TM gap above band 2 of a rectangular photonic crystal of round rods, with plane group pg

Light in the plane of an infinite crystal obeys −∇²E = (2πν)² εE, for the field perpendicular to the plane, where ν is 1 over the vacuum wavelength. The cell is spanned by perpendicular vectors of lengths 1 and 1.5. With centres in fractional coordinates, ε = 12 in discs of radius 0.09 centred at (0.3, 0.2) and (0.7, 0.7); ε = 12 in discs of radius 0.18 centred at (0.2, 0.8) and (0.8, 0.3); and ε = 1 elsewhere. Bound max ν₂(k) and min ν₃(k) over the Brillouin zone.

Bounds, including that on |k|, are rounded outwards (lower ones down, upper ones up). So are the percentages that bound gap/midgap, which come from the printed bounds on ν.

Wave vectors are listed in the reciprocal basis, so exp(2πi G·r) is periodic for integers G = (h, j), and |G|² = h² + (4/9)j². The discs fill f = 2×π×0.09²/1.5 ≈ 0.03393 and 2×π×0.18²/1.5 ≈ 0.1357 of the cell. So ε has mean 2.866 and Fourier coefficients 11 × Σ f F S, where F = 2J₁(x)/x at x = 2π|G| × radius, and S is the mean of exp(−2πi G·r) over the centres. These are the first few, with each entry calculated from unrounded values:

G | G² | x | F | S | coefficient
(0, 1) | 4/9 | 0.38, 0.75 | 0.982, 0.931 | 0, 0 | 0
(1, 0) | 1 | 0.57, 1.13 | 0.961, 0.848 | −0.309, 0.309 | 0.281
(1, 1) | 13/9 | 0.68, 1.36 | 0.943, 0.786 | −0.905 − 0.294i, 0.905 − 0.294i | 0.743 − 0.448i
(0, 2) | 16/9 | 0.75, 1.51 | 0.931, 0.741 | −0.809 − 0.588i, −0.809 + 0.588i | −1.176 + 0.446i
(1, 2) | 25/9 | 0.94, 1.88 | 0.893, 0.617 | 0.25 + 0.182i, −0.25 + 0.182i | −0.147 + 0.228i
(2, 0) | 4 | 1.13, 2.26 | 0.848, 0.483 | −0.809, −0.809 | −0.840
(0, 3) | 4 | 1.13, 2.26 | 0.848, 0.483 | 0, 0 | 0

Write [g] for a function's matrix in the kept plane waves. Ritz's method, with [ε], gives upper bounds. By Cauchy–Schwarz, multiplication by a positive g is at least the operator that is [1/g]⁻¹ on those waves and 0 on the rest. Apply that to g = c − ε, with a constant c > 12. The omitted waves then decouple and see ε = c. So replacing [ε] by c − [1/g]⁻¹ gives lower bounds, so long as each omitted wave has |k + G|² ≥ cν².

Symmetry and time reversal leave 1/4 of the zone, a quadrilateral with corners Γ = (0, 0), Y = (0, 1/2), X = (1/2, 0) and S = (1/2, 1/2). There |k| ≤ 0.601, so c = (least omitted |G| − 0.601)²/0.5², rounded down, serves up to ν = 0.5. Where a coarse search puts the edges:

waves | next G² | c | ν₂ at (1/4, 0) | ν₃ at (1/2, 3/8) | time
15 | 4 | 7.82 | ≤ 0.311, no lower bound | ≤ 0.411, no lower bound | 4 ms
47 | 97/9 | 28.7 | [0.2951, 0.3023] | [0.372, 0.397] | 15 ms
133 | 256/9 | 89.5 | [0.3007, 0.3020] | [0.3893, 0.3922] | 85 ms
349 | 676/9 | 260 | [0.30164, 0.30189] | [0.39120, 0.39184] | 1.0 s

With 349 waves, the symmetry points and corners have:

k | vacuum ν² | ν₂ | ν₃
Γ | 0, 4/9 (×2) | [0.294, 0.296] | [0.449, 0.450]
Y | 1/9 (×2), 1 (×2) | [0.188, 0.189] | [0.470, 0.472]
X | 1/4 (×2), 25/36 (×4) | [0.272, 0.274] | [0.404, 0.406]
S | 13/36 (×4) | [0.279, 0.280] | [0.394, 0.395]

The quadratic form is convex in k. So on a triangle, the top Ritz value in the centre's two lowest states is greatest at a corner, and bounds ν₂ from above. Five triangles give ν₂ ≤ 0.3248:

corners | its ν there
Γ, Y, (1/4, 1/4) | 0.3248, 0.2127, 0.2857
Γ, (1/4, 0), (1/4, 1/4) | 0.3029, 0.3088, 0.2926
(1/4, 0), X, (1/4, 1/4) | 0.3083, 0.3025, 0.3035
(1/4, 1/4), Y, S | 0.2889, 0.2033, 0.3227
(1/4, 1/4), X, S | 0.3103, 0.2987, 0.3088

For ν₃, take the lower-bound form, replace it by its tangent in k at the centre, and add a large penalty, of rank two, on its own two lowest states there. The least eigenvalue is then at most ν₃², and concave in k, so it's least at a corner. Five triangles give ν₃ ≥ 0.3411:

corners | its ν there
Γ, Y, (1/4, 1/4) | 0.4241, 0.4545, 0.4195
Γ, X, (1/4, 1/4) | 0.4214, 0.3411, 0.4228
(1/4, 1/4), Y, (1/4, 1/2) | 0.4202, 0.4610, 0.4340
(1/4, 1/4), (1/4, 1/2), S | 0.4230, 0.4306, 0.3612
(1/4, 1/4), X, S | 0.4043, 0.3820, 0.3609

Now bisect the worst cell repeatedly, each half keeping its parent's bound if that is better.

triangles | max ν₂ ≤ | min ν₃ ≥ | gap/midgap ≥ | time
2 + 2 | 0.3389 | 0.3035 | not proved | 0.5 s
5 + 5 | 0.3248 | 0.3411 | 4.8% | 1.7 s
20 + 20 | 0.3051 | 0.3879 | 23.8% | 8.2 s
80 + 80 | 0.3022 | 0.3911 | 25.6% | 34 s

So 0.3022 < ν < 0.3911 has no TM mode. Conversely ν₂ ≥ 0.3019 at (9/32, 0) and ν₃ ≤ 0.39184 at (1/2, 3/8), which encloses both edges and limits the ratio to 26.0%. Before rounding, the cutoff's uncertainty in those two levels makes up 89% of the enclosures' combined width. Those two Ritz states hold 93% and 70% of their electric energy where ε = 12.

TE modes fill this gap: band 2 runs from below 0.286 at Y to above 0.499 at Γ.

With 147 waves and other sizes:

radius | max ν₂ | min ν₃
0.075, 0.165 | [0.315, 0.318] | [0.424, 0.429]
0.085, 0.175 | [0.305, 0.308] | [0.399, 0.404]
0.095, 0.185 | [0.295, 0.298] | [0.377, 0.381]
0.105, 0.195 | [0.287, 0.289] | [0.356, 0.361]

Raising ε anywhere lowers every frequency, so 0.318 < ν < 0.356 stays free of TM modes even if each radius errs independently by up to 0.015.